Exact dimer ground states of a spin-½ chain with two dimers and a lone spin per cell

Each cell n ∈ ℤ has spins aₙ, bₙ, cₙ, dₙ and fₙ of length ½ (ħ = 1), in that order. With Tₙ = aₙ + bₙ and Uₙ = cₙ + dₙ,

H = D + λV, D = Σₙ [0.5 Tₙ² + 0.5 Uₙ²], V = Σₙ [dₙ·Tₙ₊₁ + fₙ·Tₙ₊₁ + cₙ·Tₙ − bₙ·Uₙ + aₙ₊₁·Uₙ].

Singlets on these dimers have energy 0. Bracket the range −λ₋ ≤ λ ≤ λ₊ in which no state is lower.

Bounds are rounded outwards (lower ones down, upper ones up), but values after ≈ are rounded to the nearest. Percentages come from the printed bounds.

If C is a spin, or a sum of spins, outside a dimer of total spin T, and has length at most ℓ, then −r T²/2 ≤ C·T ≤ ℓ T²/2, with r = 1 for ℓ = ½ and ℓ + 1 otherwise, the triplet being the worst case. H ≥ 0 as long as each dimer's term in D pays for its terms in λV.

For λ > 0, the terms of V, grouped by dimer, obey (dₙ₋₁ + fₙ₋₁ + cₙ)·Tₙ ≥ −(5/2) Tₙ²/2 and aₙ₊₁·Uₙ − bₙ·Uₙ ≥ −(1 + 1/2) Uₙ²/2, so λ₊ ≥ 2/5. H is also the sum of the translates of

0.5 T₂² + (1/3) U₁² + (1/6) U₂² + λ[d₁·T₂ + f₁·T₂ + c₂·T₂ − b₂·U₂ + a₂·U₁],

which on c₁…d₂ first turns negative at |λ| = 0.4918 for total spin ½, 0.5980 for 3/2 and 0.8617 for 5/2 (and no sooner for any other), so λ₊ ≥ 0.491.

Any state with ⟨λV⟩ < 0 wins once |λ| > ⟨D⟩/|⟨V⟩|. Trial states that gained little or nothing are left out. As a product state that repeats every two cells, couple a₁ with c₁ to a singlet, so that ⟨a₁·c₁⟩ = −3/4; likewise d₁ with a₂; likewise f₁ with b₂; likewise c₂ with d₂; likewise f₂ with b₃. Per cell this has ⟨D⟩ = 9/8 and ⟨V⟩ = −15/8, so λ₊ ≤ 3/5. The best state of a finite run, with singlets and unpolarized lone spins elsewhere, gives λ₊ ≤ 0.5894 on c₁…d₂ (total spin ½), 0.5679 on f₁…b₃ (0), 0.5441 on f₁…d₃ (0) and 0.5295 on c₁…d₃ (0). Sharing each term among its copies in a cluster, equally or optimally, gives these lower bounds on λ₊:

best cluster tried of each length | equal shares | optimized | short of 0.5295 by | time
c₁…d₂ | 0.467 | 0.491 | 7.3% | 0.02 s
a₁…c₂ | 0.299 | 0.496 | 6.3% | 0.03 s
a₁…d₂ | 0.308 | 0.499 | 5.8% | 0.06 s
d₁…c₃ | 0.462 | 0.501 | 5.4% | 0.1 s
c₁…c₃ | 0.439 | 0.506 | 4.4% | 0.6 s
a₁…b₃ | 0.413 | 0.507 | 4.2% | 3 s

So 0.507 ≤ λ₊ ≤ 0.5295. The lower bound comes from the row a₁…b₃, and the upper from the finite run c₁…d₃, by separate certificates that are not printed.

For λ < 0, the terms of −V, grouped by dimer, obey −(dₙ₋₁ + fₙ₋₁ + cₙ)·Tₙ ≥ −(3/2) Tₙ²/2 and bₙ·Uₙ − aₙ₊₁·Uₙ ≥ −(1 + 1/2) Uₙ²/2, so λ₋ ≥ 2/3. H is also the sum of the translates of

0.5 T₂² + 0.225 U₁² + 0.275 U₂² + λ[d₁·T₂ + f₁·T₂ + c₂·T₂ − b₂·U₂ + a₂·U₁],

which on c₁…d₂ first turns negative at |λ| = 1.0778 for total spin ½, 0.7157 for 3/2, 0.7199 for 5/2 and 1.3333 for 7/2, so λ₋ ≥ 0.715.

As a product state that repeats every two cells, couple b₁ + c₁ (spin 1) with d₁ to total spin ½, pointing up, so that, for example, ⟨b₁·d₁⟩ = −1/2, ⟨bᶻ₁⟩ = 1/3 and ⟨dᶻ₁⟩ = −1/6; likewise a₂ + d₂ with b₂, pointing up; point a₁, f₁, c₂, f₂ up. Per cell this has ⟨D⟩ = 7/6 and ⟨V⟩ = 23/18, so λ₋ ≤ 21/23 ≈ 0.9130. Finite runs give λ₋ ≤ 0.8864 on c₁…d₂ (total spin 3/2), 0.8576 on a₁…d₂ (3/2), 0.8337 on f₁…d₃ (2) and 0.8031 on c₁…d₃ (2). Matrix-product states of bond dimension χ give λ₋ ≤ 1.3420/1.6896 ≤ 0.7943 (χ = 4), 1.0369/1.3405 ≤ 0.7736 (χ = 8) and 0.8155/1.0618 ≤ 0.7681 (χ = 16). The shares printed above for c₁…d₂ are rounded, so its optimized bound below is higher. Clusters give these lower bounds on λ₋:

best cluster tried of each length | equal shares | optimized | short of 0.7681 by | time
c₁…d₂ | 0.707 | 0.716 | 6.8% | 0.03 s
b₁…d₂ | 0.642 | 0.720 | 6.3% | 0.04 s
a₁…d₂ | 0.540 | 0.728 | 5.2% | 0.07 s
f₁…d₃ | 0.641 | 0.738 | 3.9% | 0.1 s
d₁…d₃ | 0.665 | 0.739 | 3.8% | 0.7 s
c₁…d₃ | 0.692 | 0.744 | 3.1% | 4 s

So 0.744 ≤ λ₋ ≤ 0.7681. The lower bound comes from the row c₁…d₃, and the upper from the state with χ = 16, by separate certificates that are not printed.